Choosing moments to bound the energy of an acyclic C₁₁H₁₃ cation in the Hubbard model

The neutral parent is C₁₁H₁₃, with the SMILES [CH2]C(=C)C=CC=CC=CC=C. Its 11 carbons, numbered in that order, have one π orbital each, and the 10 bonds are 1–2–3, 4–5–…–11 and 2–4. The Hamiltonian is H = −t Σ hᵢⱼ + U Σ nᵢ↑nᵢ↓, where hᵢⱼ = Σσ (c†ᵢσ cⱼσ + h.c.) hops along a bond. Here t = 1 and U = 4, so energies are in units of t.

E₀ is the lowest energy of this finite lattice model with 10 π electrons. Which of nine families of constraints raise a lower bound on it most?

Bounds are rounded outwards (lower ones down, upper ones up). Unless stated otherwise, gaps and percentages come from the printed numbers.

The Hückel levels are ±1.975, ±1.782, ±1.414, ±0.908, ±0.313 and 0, so 10 free electrons close a shell below a gap of 0.313, at a total of −12.78. With the interaction, the best determinant found, with Sᶻ = 1, gives E₀ ≤ −5.5109, and a Lanczos vector of spin 1 over 213,444 determinants gives E₀ ≤ −6.8755. Their difference, 1.3646, serves as the correlation energy.

A ground state makes the matrix ⟨A†B⟩ positive semidefinite for A, B in any list of operators, and has ⟨A†(Σnᵢ − 10)⟩ = 0, so the least ⟨H⟩ under these conditions is a lower bound. The first list has 1, cᵢσ, nᵢ, nᵢ↑nᵢ↓, cᵢ↑cᵢ↓, the spins Sᵢ and their adjoints. Averaging over spin rotations and the symmetry (1↔3) leaves 341 unknown moments, and the bound is −12.7850, which up to rounding is no better than dropping the interaction. No state has the optimal moments found. They make atom 10 empty, single and double with probabilities p₀ = 0.000, p₁ = 1.000 and p₂ = 0.000, for which Cauchy–Schwarz limits √(⟨h₉,₁₀⟩² + ⟨h₁₀,₁₁⟩²) to √(8p₁)(√p₀ + √p₂) = 0.00, yet they have √(0.996² + 1.719²) = 1.99.

At atom 2 the equations of motion are
  [c₂↑, H] = −c₁↑ − c₃↑ − c₄↑ + 4n₂↓c₂↑,
  [n₂↓c₂↑, H] = 4n₂↓c₂↑ − (n₂↓c₁↑ − S⁻₂c₁↓ + c†₁↓c₂↑c₂↓) − (n₂↓c₃↑ − S⁻₂c₃↓ + c†₃↓c₂↑c₂↓) − (n₂↓c₄↑ − S⁻₂c₄↓ + c†₄↓c₂↑c₂↓).
They suggest some of these nine candidates, each taken together with adjoints, spin-rotated images and i ↔ j:
- Hubbard operators: nᵢ↓cᵢ↑ on the 11 atoms
- bond hops: c†ᵢσ cⱼσ′ on the 10 bonds
- spin-dressed electrons: Sᶻᵢcⱼ↑ + S⁻ᵢcⱼ↓ on the 10 bonds
- charge-dressed electrons: nᵢcⱼ↑ on the 10 bonds
- pair-dressed holes: c†ⱼ↓cᵢ↑cᵢ↓ on the 10 bonds
- spin-3/2 operators: S⁺ᵢcⱼ↓ on the 10 bonds
- spin twists: Sᵢ×Sⱼ on the 10 bonds
- distant spin dressings: Sᶻᵢcₖ↑ + S⁻ᵢcₖ↓ on the 10 pairs i, k two bonds apart
- three-site operators: the spin-½ parts of c†cc, one factor per atom, on the 10 connected triples

Each round tries every candidate left. The table gives the share of the remaining gap that it closes, and the best is kept. A row ends when its family is kept, and too large means over 3500 moments. We stop after five rounds. Figures for sets whose bounds aren't printed use unrounded values.

candidate | round 1 | round 2 | round 3 | round 4 | round 5
Hubbard operators | 78%
bond hops | 77% | 9% | 6% | 1% | 0.2%
spin-dressed electrons | 0% | 48%
charge-dressed electrons | 47% | 14% | 11% | 16%
pair-dressed holes | 49% | 3% | 6% | 7% | 30%
spin-3/2 operators | 0% | 0% | 9% | 0.1% | 0%
spin twists | 0% | 0% | 3% | <0.1% | <0.1%
distant spin dressings | 0% | 33% | 31%
three-site operators | <0.1% | 7% | 29% | too large | too large

round | added | moments | largest block | seconds for the kept set | E₀ ≥ | gap/correlation energy
1 | Hubbard operators | 478 | 20 | 0.2 | −8.1463 | 93%
2 | spin-dressed electrons | 909 | 38 | 0.9 | −7.5301 | 48%
3 | distant spin dressings | 1540 | 55 | 3.0 | −7.3297 | 33%
4 | charge-dressed electrons | 2401 | 73 | 11 | −7.2590 | 28%
5 | pair-dressed holes | 3488 | 91 | 25 | −7.1455 | 20%

The spin-dressed electrons work together with the Hubbard operators: they raise the bound by under 0.001 in round 1, but by 0.6162 in round 2. Once the Hubbard operators are in, the gain from bond hops falls from 4.549 to 0.111. Leaving one family out of the final set multiplies its gap by 3.6 (Hubbard operators), 2.3 (spin-dressed electrons), 1.65 (distant spin dressings), 1.56 (charge-dressed electrons) and 1.42 (pair-dressed holes).

Here are some uncertified moments of the optima found, beside the symmetry-averaged trial state's. Spin correlations are left out where the energy needn't fix them yet.

moment | round 1 | round 2 | round 5 | trial state
⟨n₁⟩ | 0.948 | 0.937 | 0.937 | 0.969
⟨n₂⟩ | 0.886 | 0.889 | 0.911 | 0.946
⟨n₄⟩ | 0.896 | 0.902 | 0.884 | 0.878
⟨n₅⟩ | 0.899 | 0.897 | 0.891 | 0.881
⟨n₆⟩ | 0.899 | 0.893 | 0.884 | 0.857
⟨n₁↑n₁↓⟩ | 0.028 | 0.036 | 0.039 | 0.046
⟨n₂↑n₂↓⟩ | 0.094 | 0.087 | 0.099 | 0.110
⟨n₄↑n₄↓⟩ | 0.049 | 0.065 | 0.070 | 0.072
⟨n₅↑n₅↓⟩ | 0.064 | 0.072 | 0.077 | 0.083
⟨n₆↑n₆↓⟩ | 0.060 | 0.068 | 0.074 | 0.077
⟨h₁₂⟩ | 1.062 | 0.992 | 0.942 | 0.944
⟨h₂₄⟩ | 0.874 | 0.873 | 0.900 | 0.829
⟨h₄₅⟩ | 1.107 | 1.100 | 1.088 | 1.092
⟨h₅₆⟩ | 1.044 | 1.030 | 1.036 | 1.040
⟨h₆₇⟩ | 1.065 | 1.046 | 1.045 | 1.051
⟨S₁·S₂⟩ | – | −0.309 | −0.264 | −0.295
⟨S₂·S₄⟩ | – | −0.232 | −0.183 | −0.172
⟨S₄·S₅⟩ | – | −0.351 | −0.299 | −0.288
⟨S₅·S₆⟩ | – | −0.317 | −0.274 | −0.241

The mean occupations per one-electron orbital, each rounded on its own, are:

level | round 1 | round 2 | round 5 | trial state
−1.975 | 1.869 | 1.847 | 1.835 | 1.837
−1.782 | 1.843 | 1.828 | 1.821 | 1.818
−1.414 | 1.769 | 1.774 | 1.782 | 1.782
−0.908 | 1.573 | 1.645 | 1.656 | 1.690
−0.313 | 1.100 | 1.076 | 1.054 | 0.947
0.000 | 0.909 | 0.886 | 0.916 | 1.000
0.313 | 0.521 | 0.381 | 0.312 | 0.236
0.908 | 0.238 | 0.201 | 0.184 | 0.211
1.414 | 0.135 | 0.140 | 0.152 | 0.181
1.782 | 0.040 | 0.115 | 0.146 | 0.157
1.975 | 0.003 | 0.106 | 0.142 | 0.141

With the multipliers checked in interval arithmetic, the families kept give −7.1455 ≤ E₀ ≤ −6.8755. For other values of U, here is the bracket with the first list and Hubbard operators, and the share of it that one more family closes. Families that would need 1800 moments or more in the original model are left out.

U | 1 | 2 | 8 | 16
E₀ ≤ | −10.639 | −9.019 | −4.816 | −3.461
E₀ ≥ | −10.959 | −9.751 | −6.517 | −5.298
bond hops | 11% | 10% | 3% | 2%
spin-dressed electrons | 58% | 51% | 49% | 51%
charge-dressed electrons | 16% | 12% | 22% | 39%
pair-dressed holes | 10% | 5% | 3% | 2%
spin-3/2 operators | 0% | 0% | 0% | 0%
spin twists | 0% | 0% | 0% | 0%
distant spin dressings | 51% | 40% | 29% | 27%